A particle in a polyiamond of 46 triangles

·· ·· ▲A ▼B ▲C ▼D ▲E ·· ·· ·· ·· ··
·· ·· ·· ·· ▼F ▲G ▼H ▲I ▼J ·· ·· ··
·· ·· ▲K ▼L ▲M ▼N ▲O ▼P ▲Q ·· ·· ··
·· ·· ▼R ▲S ▼T ▲U ▼V ▲W ▼X ▲Y ▼Z ▲a
·· ·· ▲b ▼c ▲d ▼e ▲f ▼g ▲h ▼i ·· ··
·· ▲j ▼k ▲l ▼m ·· ·· ·· ▼n ·· ·· ··
▲o ▼p ▲q ▼r ▲s ▼t ·· ·· ·· ·· ·· ··

These equilateral triangles of side 1 are joined along their common edges. Bound the lowest eigenvalue λ₁ of the continuum −∇² with hard walls. Where is the particle?

Bounds are rounded outwards (lower ones down, upper ones up), and the tabulated levels μ are rounded down. Gaps come from the printed bounds.

The area is 23√3/2, so Faber–Krahn gives λ₁ ≥ 0.9121. Along the three lattice directions, chord lengths ℓ are at most (6, 6, 5) in V; (7, 6, 4) in N; (6, 6, 4) in O. Each chord costs at least π²/ℓ², |∇ψ|² is 2/3 of the three squared derivatives' sum, and no triangle, listed or not, has a smaller Σ1/ℓ² than the first, so λ₁ ≥ (2π²/3)(1/36 + 1/36 + 1/25) ≥ 0.6287.

Crouzeix–Raviart functions are linear on each triangle and match only at edge midpoints. Their lowest level μ obeys μu = 16u − 4s, where s sums u over the other edges of an edge's two triangles. By Collatz–Wielandt, the largest s/u for any positive u on the 55 inner edges bounds μ from below:

edge | u | s | s/u ≤
AB | 2 | 6 | 3.000
BC | 6 | 2 + 8 + 12 = 22 | 3.667
CD | 8 | 6 + 12 + 9 = 27 | 3.375
CF | 12 | 6 + 8 + 29 = 43 | 3.584
DE | 9 | 8 + 23 = 31 | 3.445
EH | 23 | 9 + 39 + 35 = 83 | 3.609
FG | 29 | 12 + 39 + 54 = 105 | 3.621
GH | 39 | 23 + 29 + 54 + 35 = 141 | 3.616
GN | 54 | 29 + 39 + 60 + 69 = 197 | 3.649
HI | 35 | 23 + 39 + 22 + 43 = 127 | 3.629
IJ | 22 | 35 + 43 = 78 | 3.546
IP | 43 | 35 + 22 + 62 + 38 = 157 | 3.652
KL | 14 | 12 + 37 = 49 | 3.500
KR | 12 | 14 + 29 = 43 | 3.584
LM | 37 | 14 + 60 + 60 = 134 | 3.622
MN | 60 | 54 + 37 + 60 + 69 = 220 | 3.667
MT | 60 | 37 + 60 + 54 + 69 = 220 | 3.667
NO | 69 | 54 + 60 + 62 + 76 = 252 | 3.653
OP | 62 | 43 + 69 + 76 + 38 = 226 | 3.646
OV | 76 | 69 + 62 + 76 + 70 = 277 | 3.645
PQ | 38 | 43 + 62 + 33 = 138 | 3.632
QX | 33 | 38 + 51 + 32 = 121 | 3.667
RS | 29 | 12 + 54 + 40 = 106 | 3.656
ST | 54 | 60 + 29 + 40 + 69 = 198 | 3.667
Sc | 40 | 29 + 54 + 25 + 38 = 146 | 3.650
TU | 69 | 60 + 54 + 76 + 63 = 253 | 3.667
UV | 76 | 76 + 69 + 63 + 70 = 278 | 3.658
Ue | 63 | 69 + 76 + 46 + 39 = 230 | 3.651
VW | 70 | 76 + 76 + 51 + 51 = 254 | 3.629
WX | 51 | 33 + 70 + 51 + 32 = 186 | 3.648
Wg | 51 | 70 + 51 + 34 + 32 = 187 | 3.667
XY | 32 | 33 + 51 + 15 + 18 = 117 | 3.657
YZ | 15 | 32 + 18 + 5 = 55 | 3.667
Yi | 18 | 32 + 15 + 18 = 65 | 3.612
Za | 5 | 15 | 3.000
bc | 25 | 40 + 13 + 38 = 91 | 3.640
bk | 13 | 25 + 9 + 13 = 47 | 3.616
cd | 38 | 40 + 25 + 46 + 27 = 138 | 3.632
de | 46 | 63 + 38 + 27 + 39 = 167 | 3.631
dm | 27 | 38 + 46 + 14 = 98 | 3.630
ef | 39 | 63 + 46 + 34 = 143 | 3.667
fg | 34 | 51 + 39 + 32 = 122 | 3.589
gh | 32 | 51 + 34 + 18 + 14 = 117 | 3.657
hi | 18 | 18 + 32 + 14 = 64 | 3.556
hn | 14 | 32 + 18 = 50 | 3.572
jk | 9 | 13 + 5 + 13 = 31 | 3.445
jp | 5 | 9 + 3 + 4 = 16 | 3.200
kl | 13 | 13 + 9 + 14 + 11 = 47 | 3.616
lm | 14 | 27 + 13 + 11 = 51 | 3.643
lr | 11 | 13 + 14 + 6 + 6 = 39 | 3.546
op | 3 | 5 + 4 = 9 | 3.000
pq | 4 | 5 + 3 + 6 = 14 | 3.500
qr | 6 | 11 + 4 + 6 = 21 | 3.500
rs | 6 | 11 + 6 + 2 = 19 | 3.167
st | 2 | 6 | 3.000

So μ ≥ 16 − 4×11/3 = 4/3, from BC, MN, MT, QX, ST, TU, Wg, YZ and ef. Liu's bound 1/λ₁ ≤ 1/μ + (0.1893h)² allows for what such functions miss on triangles of side h. With h = 1 it gives λ₁ ≥ 1.272. From above, take a continuous piecewise linear ψ with these values on the lattice with h = 1/2, where dots lie on the wall:

             ·   ·   ·   ·   ·
           ·   0   1   1   2   ·
         ·   ·   ·   2   4   4   ·   ·   ·
                   ·   4   7   6   3   ·
             ·   ·   ·  10  12   8   ·
           ·   4   8  13  16  15   9   ·
         ·   4   9  15  19  19  15   8   ·   ·   ·
           ·   7  13  18  20  18  13   7   2   0   ·
             ·   9  14  16  16  14   9   4   ·   ·   ·
           ·   5   9  10  10   9   7   4   ·
         ·   3   5   5   ·   ·   ·   2   ·
       ·   1   3   3   ·           ·   ·
     ·   1   1   1   ·   ·   ·       ·
   ·   0   1   1   0   0   ·
 ·   ·   ·   ·   ·   ·   ·

With Σψ² = 5713 and Σψψ′ = 15301 over neighbouring pairs, λ₁ ≤ 32(17139 − 15301)/(17139 + 15301) ≤ 1.814. On finer meshes, the same two methods give:

h | edges | μ | lower | upper | gap/upper | time
1/2 | 248 | 1.570 | 1.548 | 1.797 | 14% | 20 ms
1/4 | 1048 | 1.629 | 1.623 | 1.710 | 5.1% | 30 ms
1/8 | 4304 | 1.651 | 1.649 | 1.682 | 2.0% | 0.1 s
1/16 | 17440 | 1.6598 | 1.659 | 1.672 | 0.78% | 1.2 s (also bounding λ₂ to λ₅)

Given λ₂ ≥ 3.37 from the last mesh, Lehmann–Goerisch with 4225 quartic functions narrows this to 1.665251 ≤ λ₁ ≤ 1.665300.

From the largest down, the probabilities in the best trial state, and in brackets those of the Crouzeix–Raviart eigenvector at h = 1 (both uncertified), are V 12.2% (10.8%), U 11.2% (9.8%), O 9.9% (9.4%), T 8.5% (7.7%), W 7.6% (6.6%), N 6.4% (7.4%), M 5.3% (5.8%), e 5.3% (5.0%), P 4.3% (4.5%), S 3.5% (3.6%), g 3.5% (3.1%), X 3.4% (3.1%) and the other 34 together 18.9% (23.3%). As rounded, they add up to 100.0% (100.1%).